Is there a gap in a qutrit chain with the moves 01 ↔ 10 and 12 ↔ 21?

Each site of an infinite chain has the states |0⟩, |1⟩, |2⟩, and H = Σhᵢ, where hᵢ acts on 2 consecutive sites as 3P₁ + 3P₂ + P₃, with orthogonal projectors on
P₁: 2|01⟩ − |10⟩
P₂: 2|12⟩ − 3|21⟩
P₃: the span of |11⟩, |20⟩, |22⟩
Bound Δ, the infimum of the positive spectrum over all finite defects and domain walls between zero-energy states.

All bounds are rounded outwards (lower ones down, upper ones up). The percentage width comes from the printed bounds, as does the percentage after “at least”, which is rounded down.

The moves conserve the counts N(1) and N(2). Up to period 3, the repeating pattern on which no term acts is 0.

Upper bounds. H maps a finite defect in such patterns only to other shapes and positions of it, and any positive level among these is at least Δ (z is the Bloch phase per step, tried at ±1). A search of hundreds of defects for low levels gave this example:
- …000 1 000… only hops, in steps of 1. On it 5H = 15 − 6z − 6z⁻¹. At z = 1 this is 3/5.

On 3 sites, h₁+h₂ splits the strings on which it acts into connected classes:
001 010 100: [[12,−6,0], [−6,15,−6], [0,−6,3]]/5, eigenvalues 0, 9/5, 21/5
011 101 110: [[17,−6,0], [−6,15,−6], [0,−6,8]]/5, characteristic polynomial 25x³ − 200x² + 439x − 228, eigenvalues 0.754, 2.61, 4.64
012 021 102: [[216,−90,−78], [−90,135,0], [−78,0,39]]/65, characteristic polynomial x(65x² − 390x + 441), eigenvalues 0, 1.51, 4.49
020 (and 3 more with this spectrum): 1
111 (and 2 more with this spectrum): 2
112 121 211 (and 1 more with this spectrum): [[25,−18,0], [−18,39,−18], [0,−18,40]]/13, characteristic polynomial 169x³ − 1352x² + 2887x − 1380, eigenvalues 0.671, 2.54, 4.79
120 201 210: [[125,0,−90], [0,221,−78], [−90,−78,174]]/65, characteristic polynomial 65x³ − 520x² + 1133x − 534, eigenvalues 0.649, 2.75, 4.60

A short certificate, checked exactly, is M = 0.2{h₁,h₂} + 0.8{h₂,h₃} + {h₁,h₃} + ΣᵢΣ_P aᵢ(P) g(P) Pᵢ ≥ 0, where h = Σg(P) P:
projector | g | a₁, a₂, a₃ | g − Σa
P₁ | 3 | 0.19, 1.37, 0.88 | 0.56
P₂ | 3 | 0.25, 0.85, 1.34 | 0.56
P₃ | 1 | 0.15, 0.11, 0.18 | 0.56
The anticommutators have total weight 1 at each distance up to 2, as in H², and farther terms commute and have products ≥ 0. So the translates of M add up to at most H² − 0.56H, and Δ ≥ 0.56.

Lower bounds. Let εₘ be the least nonzero level of m consecutive terms with open ends. Terms more than 1 apart commute, so their products are ≥ 0, and ‖h‖ ≤ 3. Squaring the block and adding its translates, as Knabe did, then gives Δ ≥ (mεₘ − 3)/(m − 1). Gosset and Mozgunov's weights j(m + 1 − j) on the terms give (ε₇ − 1/4) at m = 7. More flexibly, a semidefinite program makes Σᵢⱼhᵢhⱼ/(m − |i − j|) − γΣhᵢ/m + Y⊗1 − 1⊗Y ≥ 0 on the block, where Y acts on the excited states of m − 1 terms, within each class of strings that they connect. Over all translates Y cancels and only distant products are missing, so H² ≥ γH and Δ ≥ γ.
m | largest matrix | εₘ ≥ | in the class of | Knabe | Gosset–Mozgunov | unknowns in Y | γ | seconds
2 | 3 | 0.6488 | 120 | none | none | 5 | 0.346 | 0.03
3 | 6 | 0.6057 | 0112 | none | none | 37 | 0.599999 | 0.07
4 | 10 | 0.5893 | 00112 | none | none | – | not run | 0.03
5 | 20 | 0.5825 | 000112 | none | 0.168 | – | not run | 0.06
6 | 35 | 0.5788 | 0000112 | 0.0945 | 0.266 | – | not run | 0.1
7 | 70 | 0.5764 | 00000112 | 0.172 | 0.3264 | – | not run | 0.4

What mattered at m = 3. Each version of that inequality is limited by a worst block state (uncertified), whose products at distance 0, 1, … add up to about the best γ, in units of its energy. With Y = 0 it has 39, 40, 21% of its energy on successive terms, whereas Y forces equal shares.
version | % of its energy in the leading parts of h | products by distance | γ
Y = 0 | P₃: 55, P₁: 28, P₂: 17 | 1.9104, −1.8443, 0.0040 | 0.0700
no products beyond distance 1 | P₃: 66, P₂: 34 | 1.676, −1.265 | 0.411
full | P₁: 100 | 3.000, −2.400, ≈0 | 0.599999

So 0.599999 ≤ Δ ≤ 3/5, a width of under 0.001% of the upper bound. The level ε₇ ≤ 0.5765, with 45, 22, 13, 9, 6, 4, 1% of its energy on successive terms, lies at least 3.9% below Δ: the ends put it inside the bulk gap.